Barta's bound for the Heisenberg model on a 10-site fragment of the simple cubic lattice

For 10 spins 1/2, H = Σ Sᵢ·Sⱼ over 12 bonds: 1–2, 1–5, 2–3, 2–7, 3–4, 3–8, 4–10, 5–7, 6–7, 7–8, 8–9, 8–10. Bound the lowest energy E with total Sᶻ = 0, and the step from E to the lowest energy with Sᶻ = 1.

Bounds are rounded outwards (lower ones down, upper ones up) unless marked “about”. Errors and the step's range come from the printed bounds.

Rotating the sublattice {1,3,7,9,10} by π about z (Marshall) makes every exchange element −1/2, so E ≥ min Hψ/ψ for any ψ > 0 on the 252 configurations with 5 spins down. By Lieb–Mattis the ground state has spin (5 − 5)/2 = 0, so E is its energy. If a counts antiparallel bonds, ψ = 1 has Hψ/ψ = 3 − a. As a is at most 12 and averages 12×2×5×5/(10×9) = 20/3, −9 ≤ E ≤ −3.666.

Take ψ = tᵃ with t = 1.3. Exchanging an antiparallel bond's spins adds −½t^(the change in a) to the diagonal energy. The worst configuration at each a:
a | configurations | down spins of the worst | Hψ/ψ
12 | 2 | {2,4,5,6,8} | −3 − ½(2t⁻² + 4t⁻³ + 3t⁻⁴ + 2t⁻⁵ + t⁻⁶) ≥ −5.401
10 | 6 | {1,2,4,6,8} | −2 − ½(t² + 2t⁻¹ + 2t⁻² + 2t⁻³ + 2t⁻⁴ + t⁻⁵) ≥ −5.146
9 | 24 | {2,4,5,7,8} | −1.5 − ½(t³ + 1 + 2t⁻¹ + 3t⁻² + 2t⁻³) ≥ −5.211
8 | 40 | {2,4,5,7,9} | −1 − ½(t² + 2t + 3 + 2t⁻¹) ≥ −5.415
7 | 52 | {3,4,5,7,8} | −0.5 − ½(2t² + 3t + 2) ≥ −5.140
6 | 72 | {2,3,5,7,8} | −½(2t³ + t² + 2t + 1) ≥ −4.842
5 | 44 | {1,2,3,4,6} | 0.5 − ½(t⁵ + t³ + 2t² + t) ≥ −4.795
4 | 10 | {1…5} | 1 − ½(t⁵ + t³ + 2t²) ≥ −3.645
2 | 2 | {1,2,5,6,7} | 2 − ½(t⁶ + t⁴) ≥ −1.842
So E ≥ −5.415. Raising t worsens the row a = 8, and lowering it a = 12. Numerically, those values of a hold 18% and 25% of the true state's weight.

For comparison, H is the sum of the stars of 1, 2, 3 and 4 bonds around {1,3,7,9,10}, with the minima −(1 + 2)/4, −(2 + 2)/4, −(3 + 2)/4 and −(4 + 2)/4, so E ≥ −0.75 − 2×1 − 1.25 − 1.5 = −5.5.

The eigenvector certifies −4.83572 ≤ E ≤ −4.83571. Barta's and Rayleigh's bounds, each optimized, with parameters counted after symmetry and errors relative to that upper end:
  tᵃ (1 parameter): −5.412 (12%) and −4.630 (4.3%)
  a factor per bond (7 parameters): −5.168 (6.9%) and −4.743 (1.9%)
  + pairs at distance 2 (15 parameters): −4.999 (3.4%) and −4.813 (0.47%)
  + all pairs (20 parameters): −4.936 (2.1%) and −4.8273 (0.17%)
Rayleigh's best t is about 1.439, and at its unrounded value Barta's bound is about −6.9.

With 4 spins down, such functions give [−4.747, −4.5901]. So by them alone the singlet–triplet gap lies between −4.747 + 4.8273 = 0.0803 and −4.5901 + 4.936 = 0.3459. That sector's eigenvector certifies [−4.59779, −4.59778], and the two eigenvectors narrow the difference to [0.23792, 0.23794].